Bounds on the torsion barrier of H₂BPH₂

H₂BPH₂ has the twofold axis z pointing from B to P, and its two ends twisted by τ from the planar (yz) form. The geometries, and the symmetries whose lowest states are wanted, are (each labelled in its own group):
τ | B–H | B–P | P–H′ | ∠HBP | ∠H′PB | state | configuration
0° | 1.20 Å | 1.79 Å | 1.40 Å | 118° | 126° | ¹A₁ in C₂v | 2b₂² 3b₂² 7a₁² 2b₁²
45° | 1.20 Å | 1.83 Å | 1.40 Å | 119° | 125° | ¹A in C₂ | 3b² 4b² 7a² 5b²
90° | 1.21 Å | 1.95 Å | 1.40 Å | 121° | 122° | ¹A₁ in C₂v | 2b₁² 2b₂² 7a₁² 3b₂²

At each geometry Ĥ is the Coulomb Hamiltonian of 8 electrons (16 more are frozen) in 9 orbitals: the highest occupied orbitals of restricted Hartree–Fock in cc-pVDZ, and the virtual combinations that complete the STO-3G space by largest overlap, less the highest. Its rounded integrals define a finite-basis problem, not the continuum one. Bound the energy differences, in mEh, from k Lanczos steps on each Hartree–Fock (HF) determinant. Bounds are rounded outwards. Widths are taken from the printed bounds; other table entries, intermediate steps and diagnostics use unrounded values.

As exceptions, Ritz differences, bounds on differences and percentages based on them come from bounds that are already rounded. The percentage after “at least” is rounded down.

Count each spectrum from its own HF energy (−367.713 Eh at 0°), so that the first Lanczos element is a₁ = 0. Later diagonal elements are a_k, and off-diagonal ones b_k. β is the second level rounded down, proved by an untimed Cholesky factorization of the whole matrix with its lowest state lifted. Percentages are the largest uncertified weights of excitations.
τ | HF energy | states | second level | β | largest part of b₁² | b₁ | a₂ | b₂
0° | 0 | 1408 | 86% 2b₁ → 3b₁ | 276 | 10% 7a₁ 2b₁ → 3b₁ 10a₁ | 214.89 | 1388.82 | 448.46
45° | 23.76508 | 2676 | 88% 5b → 6b | 200 | 9.5% 3b² → 7b² | 208.41 | 1384.95 | 438.34
90° | 56.54682 | 1408 | 78% 2b₁ → 3b₁ | 412 | 16% 2b₁² → 4b₁² | 189.72 | 1380.18 | 351.05

The lowest Ritz value U is an upper bound, and Temple's U − σ²/(β − U) a lower one. Lehmann's, the best from the same moments, is the lowest level after adding the diagonal element that makes β an eigenvalue. Take k = 2. At 0°, U = 1388.82/2 − √(1388.82²/4 + 214.89²) ≈ −32.49, with the residual σ = 448.46×32.49/√(214.89² + 32.49²) = 67.04, so Temple gives −32.49 − 67.04²/308.49 ≈ −47.1. Lehmann's extra element is 276 + 448.46²/(1388.82 − 276 + 214.89²/276) = 433.1, which gives −45.6. At 90°, U = 1380.18/2 − √(1380.18²/4 + 189.72²) ≈ −25.60, with the residual σ = 351.05×25.60/√(189.72² + 25.60²) = 46.94, so Temple gives −25.60 − 46.94²/437.60 ≈ −30.7. Lehmann's extra element is 412 + 351.05²/(1380.18 − 412 + 189.72²/412) = 528.8, which gives −30.3.

To enclose the difference between 90° and 0° (uncertified, 65.63), start from that of the HF energies, add a bound on the first one's correlation energy, and subtract the opposite bound on the second's. The correlation energies shown use Lehmann's bound:
k | ms | correlation, 0° | correlation, 90° | Ritz difference (no bound) | Temple | Lehmann | width/difference
1 | 6 | [−167.4, 0] | [−87.4, 0] | 56.5 | [−30.9, 224.0] | [−30.9, 224.0] | 3.9
2 | 12 | [−45.6, −32.4] | [−30.3, −25.6] | 63.3 | [58.2, 78.1] | [58.6, 76.6] | 0.27
3 | 17 | [−37.8, −34.9] | [−27.68, −26.83] | 64.62 | [63.49, 68.52] | [63.76, 67.52] | 0.057
4 | 23 | [−36.58, −35.63] | [−27.27, −27.10] | 65.08 | [64.83, 66.78] | [64.90, 66.03] | 0.017
6 | 34 | [−36.29, −36.12] | [−27.185, −27.171] | 65.50 | [65.472, 66.146] | [65.481, 65.666] | 0.0028

Against the uncertified −36.261 and −27.178, the printed upper bounds at k = 4 are off by 0.631 and 0.078, which cancel to 0.553 in their difference. In the enclosure they add, along with Lehmann's 0.319 and 0.092, to 1.12 before its own rounding. The first row to prove that 90° lies above 0° is k = 2. Correlation within this space raises the difference by at least 15%.

τ | largest weights (uncertified) | correlation, k = 6 | above 0° | kJ/mol | CCSD(T), kJ/mol
0° | 97% RHF | [−36.29, −36.12] | 0 | 0 | 0
45° | 97% RHF | [−34.53, −34.23] | [25.35, 25.83] | [66.5, 67.9] | 61.1
90° | 98% RHF | [−27.185, −27.171] | [65.481, 65.666] | [171.92, 172.41] | 167.4

No other symmetry of the same spin in this space falls below these bounds. So in this model any path from 0° through the 90° geometry climbs at least 171.92 kJ/mol; other paths are not bounded. The last column, uncertified, correlates the valence electrons in all of cc-pVDZ. It puts 90° 2.8% below the middle of its interval.